How much do the electrons of Th¹⁶⁺ repel?

The thorium ion Th¹⁶⁺ has 74 electrons and a fixed nucleus, with H = Σᵢ(−½∇ᵢ² − 90/rᵢ) + W (continuum, nonrelativistic, atomic units), where W sums 1/rᵢⱼ over 2701 pairs. Bound ⟨W⟩ and ⟨Σ1/rᵢ⟩ in an exact ground state, of energy E.

Bounds are rounded outwards (lower ones down, upper ones up). The gap and percentages come from the printed numbers.

The Hartree–Fock determinant [Xe] 4f¹⁴ 5d⁶ ⁵D gives E ≤ −24281. So for any number t, a lower bound L on H + tW gives, in the ground state, t⟨W⟩ ≥ L − E ≥ L + 24281. Smearing the 74 electrons to Gaussians of width s lowers their repulsion, and their difference from a screening charge (charges q shaped like exp(−r²/a²)) has a positive Coulomb energy. Dropping that square gives Onsager's inequality W ≥ Σᵢu(rᵢ) − D, with u(r) = maxₛ[Σq erf(r/√(a² + s²))/r − 1/(√(2π)s)] and D = ΣΣqq′/√(π(a² + a′²)). That leaves independent electrons, whose lowest levels we add up. At t = 0, (q, a) = (3.4, 0.022), (13.7, 0.081), (32, 0.24), (24.6, 0.59) gives D ≤ 8526.91 (the unrounded sum of self-energies near 210, 924, 1702, 409 and cross terms near 626, 509, 160, 1953, 639, 1395). At a few radii, with one term for each Gaussian and the smeared electron's self-energy last, adding the terms as rounded:

r | best s | u(r) | screened charge 90 − ru
0.01 | 0.012 | 145 + 188 + 150 + 47 − 33 = 497 | 85.0
0.03 | 0.017 | 99 + 179 + 149 + 47 − 23 = 451 | 76.5
0.1 | 0.036 | 34.0 + 121.8 + 140.8 + 46.5 − 11.1 = 332.0 | 56.8
0.3 | 0.084 | 11.3 + 45.7 + 96.5 + 42.9 − 4.7 = 191.7 | 32.5
1 | 0.33 | 3.40 + 13.70 + 31.98 + 23.70 − 1.21 = 71.57 | 18.4

Lower bounds on the filled levels of −½∇² − 90/r + u are 1s² −3568.48, 2s² −631.13, 2p⁶ −612.47, 3s² −168.37, 3p⁶ −158.86, 3d¹⁰ −140.61, 4s² −51.38, 4p⁶ −46.92, 4d¹⁰ −38.48, 4f¹⁴ −26.78, 5s² −19.58, 5p⁶ −17.77, 5d⁶ −14.50, so E ≥ −16146.82 − 8526.91 ≥ −24674. That gap, 393 or 1.6% of the upper bound's size, gets divided by t, so t can't be small, while a large t distorts the atom.

The ground state's kinetic energy is |E| (virial theorem), so rescaling it gives the sharper 2|E| − t⟨W⟩ ≤ 2√(|E||L|). As |E| − √(|E||L|) grows with |E| here, 24281 may stand for |E|. The table shows both versions.

t | L | ⟨W⟩, plain | ⟨W⟩, rescaled
−1 | −34668 | ≤ 10387 | ≤ 9465
−0.95 | −34081 | ≤ 10316 | ≤ 9444
−0.7 | −31275 | ≤ 9992 | ≤ 9361
−0.5 | −29196 | ≤ 9830 | ≤ 9378
−0.3 | −27268 | ≤ 9957 | ≤ 9668
−0.2 | −26363 | ≤ 10410 | ≤ 10196
−0.1 | −25497 | ≤ 12160 | ≤ 12012
0.07 | −24124 | ≥ 2242 | ≥ 2246
0.15 | −23523 | ≥ 5053 | ≥ 5093
0.2 | −23163 | ≥ 5590 | ≥ 5655
0.3 | −22490 | ≥ 5970 | ≥ 6084
0.5 | −21359 | ≥ 5844 | ≥ 6031
0.7 | −20471 | ≥ 5442 | ≥ 5674

At t = −0.7, with u and D multiplied by 0.3, (q, a) = (2.8, 0.02), (10.8, 0.064), (33.9, 0.17), (26.4, 0.36) gives 0.3D ≤ 3422.81 (the unrounded sum of self-energies near 46.9, 218, 809, 232 and cross terms near 153, 188, 69.4, 682, 264, 761) and, per electron, the lower bounds 1s² −3879.02, 2s² −875.08, 2p⁶ −868.47, 3s² −347.85, 3p⁶ −344.00, 3d¹⁰ −336.72, 4s² −179.75, 4p⁶ −177.55, 4d¹⁰ −173.40, 4f¹⁴ −167.70, 5s² −109.17, 5p⁶ −107.92, 5d⁶ −105.61, so H + tW ≥ −27852.04 − 3422.81 ≥ −31275. Hence ⟨W⟩ ≤ 2(24281 − √(24281 × 31275))/(−0.7) ≤ 9361.

At t = 0.3, with u and D multiplied by 1.3, (q, a) = (4.3, 0.026), (16.6, 0.098), (33.1, 0.33), (15.9, 0.98) gives 1.3D ≤ 8929.54 (the unrounded sum of self-energies near 369, 1458, 1722, 134 and cross terms near 1033, 631, 102, 2341, 393, 747) and, per electron, the lower bounds 1s² −3482.75, 2s² −567.99, 2p⁶ −544.90, 3s² −127.27, 3p⁶ −116.25, 3d¹⁰ −95.18, 4s² −23.77, 4p⁶ −19.22, 4d¹⁰ −10.87, 5s² −2.28, 5p⁶ −1.06, 4f¹⁴ −0.21, 6s² −0.07, 6p⁴ −0.03, so H + tW ≥ −13560.40 − 8929.54 ≥ −22490. Hence ⟨W⟩ ≥ 2(24281 − √(24281 × 22490))/0.3 ≥ 6084.

So 6084 ≤ ⟨W⟩ ≤ 9361, around the determinant's 8256. The width is 40% of that value and 8.3 times the energy gap, and rescaling removed 15% of the plain interval. The virial theorem also gives 90⟨Σ1/rᵢ⟩ = ⟨W⟩ + 2|E|, so ⟨Σ1/rᵢ⟩ is between (6084 + 48562)/90 ≥ 607 and (9361 + 49348)/90 ≤ 653. The determinant has 2 × 89.4 + 2 × 21.2 + 6 × 21.2 + 2 × 8.3 + 6 × 8.3 + 10 × 8.2 + 2 × 3.8 + 6 × 3.7 + 10 × 3.5 + 14 × 3.3 + 2 × 1.8 + 6 × 1.7 + 6 × 1.5 ≈ 631, subshell by subshell. The ratio of repulsion to nuclear attraction, ⟨W⟩/(⟨W⟩ + 2|E|), lies between 0.109 and 0.162.